Bosons with frustrated hopping on the hexagonal close-packed lattice at filling 1/2

Each site of the infinite hexagonal close-packed lattice holds any number of bosons, n = b†b. A site has 6 in-plane bonds and 6 interlayer bonds.
H = Σ_in-plane K_ij + Σ_interlayer K_ij + Σ u_i, with K_ij = b_i†b_j + h.c. and u = 50n(n − 1).
Bound e, the lowest energy per site at mean density ⟨n⟩ = 1/2.

Bounds and percentage ranges are rounded outwards (lower ends down, upper ends up). Gaps and other percentages come from the printed numbers.

Anderson's bound writes H as a sum of overlapping cluster Hamiltonians h, each at least its lowest level. Single bonds need no chemical potential here. Each h conserves N = Σ n, so small N can be diagonalized (levels at or near the minimum are rounded down, to certified floors). For the tail of large N, h is bounded by a sum of one-site floors, since ±K_ij ≤ n_i + n_j.
An in-plane bond has h = K₁₂ + (1/12)(u₁ + u₂). On |0, 2⟩, |1, 1⟩, |2, 0⟩ it is [25/3, √2, 0; √2, 0, √2; 0, √2, 25/3]. For N = 0…2 the lowest levels are 0, −1.0001, −0.455. For whole n the floor is (25/6)n² − (31/6)n ≥ 8n − 29/3 on each end, so h ≥ 8N − 58/3, which is at least 4.6666 from N = 3 on.
An interlayer bond has the same h as an in-plane bond.
So e ≥ 3 × (−1.0001) + 3 × (−1.0001) ≥ −6.001.

Trial states bound e from above. The best Gutzwiller product of one-site states that was found has probabilities P(0), P(1), … ≈ 0.501, 0.499, <0.001, … with |⟨b⟩| = 0.52; its phases are optimized over a 4-site cell. From its unrounded amplitudes, on-site energy 0.0414 and hopping −1.0821 give e ≤ −1.040. Products of clusters of 2 sites, holding 1/6 of the in-plane bonds, give −1.061. Those of 3 and 2 sites, holding 1/8 of the in-plane bonds and 1/6 of the interlayer bonds, give −1.070. Those of 4 sites, holding 1/4 of the in-plane bonds and 1/4 of the interlayer bonds, give −1.085.

In the table, a cluster's bonds first have equal weights within a class, each with its share of its ends. Then each u, n and bond gets its own weight. The chemical potential is optimized for every entry. Sectors up to the listed N are certified one by one. A 4-clique is four mutually bonded sites. Gaps from the reweighted bounds to −1.085 are relative to T = 1.13, the size of the hopping energy in the cluster product.
clusters | sites | N ≤ | states in the largest sector | e ≥ (equal) | e ≥ (reweighted) | gap | seconds
bonds | 2, 2 | 24 | 25 | −6.001 | −6.001 | 435% | 0.2
pairs of adjacent bonds of one class | 3, 3 | 5 | 21 | −4.568 | −4.568 | 308% | 0.1
triangles | 3, 3, 3 | 5 | 21 | −2.962 | −2.113 | 91% | 0.2
4-cliques | 4 | 6 | 84 | −2.001 | −2.001 | 81% | 0.09

For the 4-cliques, leaving the weights of n or of u unoptimized gives −2.001 or −2.001. With all weights free, also making equivalent sites agree on every P(n) up to n = 4 adds nothing visible. At the reweighted optimum (−2.001) the 4-site cluster has N = 2, and P(n) ≈ 0.500, 0.500, <0.001, … on a site of degree 3, against 0.501, 0.499, <0.001, … in the cluster product. Thus −2.001 ≤ e ≤ −1.085, and the Gutzwiller bound is too high by 3.9% to 86% of T.

With the hopping scaled by s, using reweighted 4-cliques:
s | e ≥ | Gutzwiller e ≤ | its largest |⟨b⟩|
1/4 | −0.501 | −0.252 | 0.51
1/2 | −1.001 | −0.510 | 0.51
3/4 | −1.501 | −0.772 | 0.52
5/4 | −2.501 | −1.313 | 0.53
3/2 | −3.001 | −1.592 | 0.53
2 | −4.001 | −2.165 | 0.54
As e is concave in s, the true hopping energy at s = 1 is at least (−4.001 + 1.085)/1 = −2.916 and at most (−1.085 + 0.501)/0.75 < −0.778.